Weighted clusters for the transverse-field Ising ferromagnet on the stacked martini lattice, J = (−1, −1, −0.5, −0.8), h = 4

Spins 1/2 with Pauli matrices X, Y, Z sit on the infinite stacked martini lattice (identical layers directly above each other). Its 3D cell has four sites (A1 to A3, B), and B(0,−1,0) is B shifted by (0,−1,0) cells. Each cell's ten bonds form four symmetry classes:
class 1, J₁ = −1: A1–A2, A1–A3, A2–A3 (in a layer, making triangles)
class 2, J₂ = −1: A1–B(0,−1,0), A2–B(−1,0,0), A3–B (in a layer, making three-arm stars)
class 3, J₃ = −0.5: A1–A1(0,0,1), A2–A2(0,0,1), A3–A3(0,0,1) (between layers, making chains)
class 4, J₄ = −0.8: B–B(0,0,1) (between layers, making chains)
H = Σ J ZᵢZⱼ − h Σ Xᵢ counts each bond once, with h = 4. Bound the ground-state energy per site, e.

Bounds are rounded outwards (lower ones down, upper ones up). Unless stated otherwise, gaps and percentages come from the printed numbers.

Let z₁, z₂, z₃, z₄ be the means of ⟨ZZ⟩ over each class and x(A), x(B) those of ⟨X⟩ over each letter's sites. Then e = −0.75 z₁ − 0.75 z₂ − 0.375 z₃ − 0.2 z₄ − 3x(A) − x(B). A site's X term anticommutes with its half of its bonds, of norm 2 at an A site and 2.3 at a B site. Their squares add, so e ≥ −(3/4)√(4² + 2²) − (1/4)√(4² + 2.3²) ≥ −4.5077.

Any state bounds e from above. These repeat a unit along the given cell vectors, perhaps with commuting or disjoint gates on top, so that interval arithmetic can evaluate them on the infinite lattice.
optimized unit | repeated by | e ≤
four unentangled spins | (1,0,0) (0,1,0) (0,0,1) | −4.0033
four spins with 10 commuting gates exp(−iθSᶻSᶻ), one a bond, in local axes | (1,0,0) (0,1,0) (0,0,1) | −4.1176
one 16-site cluster | (1,0,0) (0,1,2) (0,1,−2) | −4.0891
one 16-site cluster joined by two 4-site, two 3-site and one 2-site gate | (1,0,0) (1,−2,0) (0,0,2) | −4.1182

For Anderson's cluster bound, spread one cell's total couplings, −3 for z₁, −3 for z₂, −1.5 for z₃, −0.8 for z₄, −12 for x(A) and −4 for x(B), over the matching terms in a cluster, to make an operator W. Averaged over its symmetry copies, ⟨W⟩ = 4e in the ground state, so e ≥ λ/4 for its lowest eigenvalue λ. The weights can be tuned, and other terms added with weights that cancel over equivalent places, since neither changes that average. These are five of 27 clusters tried with tuned weights, each the best trade-off of bound and simplicity in its size range, except IV, picked as a weaker contrast:
I, a class-3 bond with four of its eight neighbours: A1, A1(0,0,1), B(0,−1,0), B(0,−1,1), A2, A3
II, A1 with its five neighbours and three further sites: A1, A3, A2, B(0,−1,0), A1(0,0,1), A1(0,0,−1), A2(1,−1,0), B(0,−1,1), B(0,−1,−1)
III, A1 with its five neighbours and four further sites: A1, B(0,−1,0), A2, A3, A1(0,0,1), A1(0,0,−1), B(0,−1,1), B(0,−1,−1), A3(0,−1,0), A2(1,−1,0)
IV, A1 with four of its five neighbours and six further sites: A1, A2, A3, A1(0,0,1), A1(0,0,−1), B(0,−1,1), B(0,−1,−1), A1(0,0,2), A1(0,0,−2), B(0,−1,2), B(0,−1,−2)
V, a class-2 bond with its eight neighbours and two further sites: A1, B(0,−1,0), A1(0,0,1), A1(0,0,−1), B(0,−1,1), B(0,−1,−1), A2, A3, A3(0,−1,0), A2(1,−1,0), A2(0,−1,0), A3(1,−1,0)

The table has certified lower bounds on e, with the number of free weights in brackets. The gap is from a row's best bound to the best trial state's energy, relative to that energy's magnitude, 4.1182.
cluster | sites | bonds by class | equal weights | tuned weights | added pair terms | added three-site terms | gap | seconds
I | 6 | 3+2+1+1 | −4.2736 | −4.2068 (5) | −4.2059 (12) | −4.2059 (28) | 2.1% | 0.3
II | 9 | 3+4+2+2 | −4.2675 | −4.1708 (9) | −4.1643 (32) | −4.1642 (138) | 1.1% | 15
III | 10 | 3+5+2+2 | −4.2871 | −4.1627 (7) | −4.1524 (22) | −4.1523 (73) | 0.83% | 9
IV | 11 | 3+4+4+2 | −4.2903 | −4.2606 (7) | −4.2500 (28) | −4.2500 (116) | 3.2% | 43
V | 12 | 5+5+2+2 | −4.2685 | −4.1599 (9) | −4.1511 (38) | not run | 0.80% | 6
On V, tuned weights close 72% of the gap from −4.2685 and added pair terms 5.9%. The 10 sites of III beat the 11 of IV by 0.0977.

Number the sites of III from 1 to 10. Each row's terms share its weight evenly.
for | terms | equal weight | mean in a ground state of that W | tuned weight
z₁ | 1–3, 1–4 | −2 | 0.433 | −3
z₁ | 3–4 | −1 | 0.414 | 0
z₂ | 1–2 | −0.6 | 0.294 | −2
z₂ | 2–9, 2–10 | −1.2 | 0.208 | −0.9
z₂ | 5–7, 6–8 | −1.2 | 0.228 | −0.1
z₃ | 1–5, 1–6 | −1.5 | 0.280 | −1.5
z₄ | 2–7, 2–8 | −0.8 | 0.201 | −0.8
x(A) | 1 | −12/7 | 0.784 | −9.1
x(A) | 3, 4 | −24/7 | 0.858 | −1.7
x(A) | 5, 6 | −24/7 | 0.938 | −0.7
x(A) | 9, 10 | −24/7 | 0.978 | −0.5
x(B) | 2 | −4/3 | 0.890 | −3.6
x(B) | 7, 8 | −8/3 | 0.956 | −0.4
Equal weights let x(A) be 0.784 on site 1 but 0.978 on the equivalent site 9. Tuning gives these two terms the weights −9.1 and −0.25, and both means become 0.940 in a mixture of the tuned W's lowest states. With these rounded weights, interval Cholesky factorization proves W ≥ −16.6511, so e ≥ −4.1628. The table's −4.1627 comes from a separate certificate, with the weights tuned to seven decimals.

That optimum still tells apart operators that the lattice makes equivalent. Added terms equalize the sets (a), (b) and (c) in turn, each the best of up to four tried, using five of the 15 further free weights.
set | added terms | mean just before its turn | weight
(a) | Y₁Y₇, Y₁Y₈ | −0.006 | −0.3
(a) | Y₂Y₅, Y₂Y₆ | −0.026 | 0.5
(a) | Y₇Y₉, Y₈Y₉, Y₇Y₁₀, Y₈Y₁₀ | −0.108 | −0.2
(b) | Z₁Z₉, Z₁Z₁₀ | 0.092 | −0.1
(b) | Z₉Z₁₀ | 0.255 | 0.1
(c) | Z₁Z₇, Z₁Z₈ | 0.105 | −0.6
(c) | Z₂Z₅, Z₂Z₆ | 0.127 | 0.5
(c) | Z₇Z₉, Z₈Z₉, Z₇Z₁₀, Z₈Z₁₀ | 0.127 | 0.1
The 13 earlier weights are now −2.9, −0.1, −1.9, −1.1, 0, −1.5, −0.8, −9.5, −2, −0.4, −0.1, −3.5, −0.5. With this rounding, W ≥ −16.6208, so e ≥ −4.1552, a gain of 0.0076. With unrounded weights, the three steps bring 51%, 28% and 21% of the gain. The table's −4.1524 comes from a separate certificate, with all 22 free weights tuned to seven decimals.

The best lower bound is the table's entry for V with added pair terms, whose certificate isn't printed. So −4.1511 ≤ e ≤ −4.1182, which is 0.1149 to 0.1478 below the unentangled state's −4.0033. Quantum Monte Carlo on 768 sites at temperature 1/10 gives an uncertified −4.1285 ± 0.0009, 69% of the way from the lower bound to the upper.
uncertified mean | optimum of cluster V | best trial state | difference × coefficient in e
z₁ | 0.1986 | 0.1528 | 0.0344
z₂ | 0.1792 | 0.1248 | 0.0408
z₃ | 0.1478 | 0.0590 | 0.0333
z₄ | 0.1758 | 0.0760 | 0.0200
x(A) | 0.9462 | 0.9679 | −0.0651
x(B) | 0.9384 | 0.9689 | −0.0305
The last column adds up to 0.0329, which is cluster V's gap.

Retuning cluster III, without added terms, at other values of h gives these bounds, beside some of its uncertified means:
h | e ≥ | x(A) | x(B)
1 | −2.1967 | 0.25 | 0.22
2 | −2.5751 | 0.54 | 0.49
3 | −3.2656 | 0.84 | 0.81
5 | −5.1182 | 0.97 | 0.97
6 | −6.0934 | 0.98 | 0.98
8 | −8.0661 | 0.99 | 0.99
Used as a trial state at another h, the original ground state has energy e + (−0.75 x(A) − 0.25 x(B))(h − 4), which can't be below that row's bound. Since e ≤ −4.1182, h = 8 gives 0.75 x(A) + 0.25 x(B) ≤ (−8.0661 + 4.1182)/(−4) ≤ 0.987 and h = 3 gives 0.75 x(A) + 0.25 x(B) ≥ (−3.2656 + 4.1182)/1 ≥ 0.852.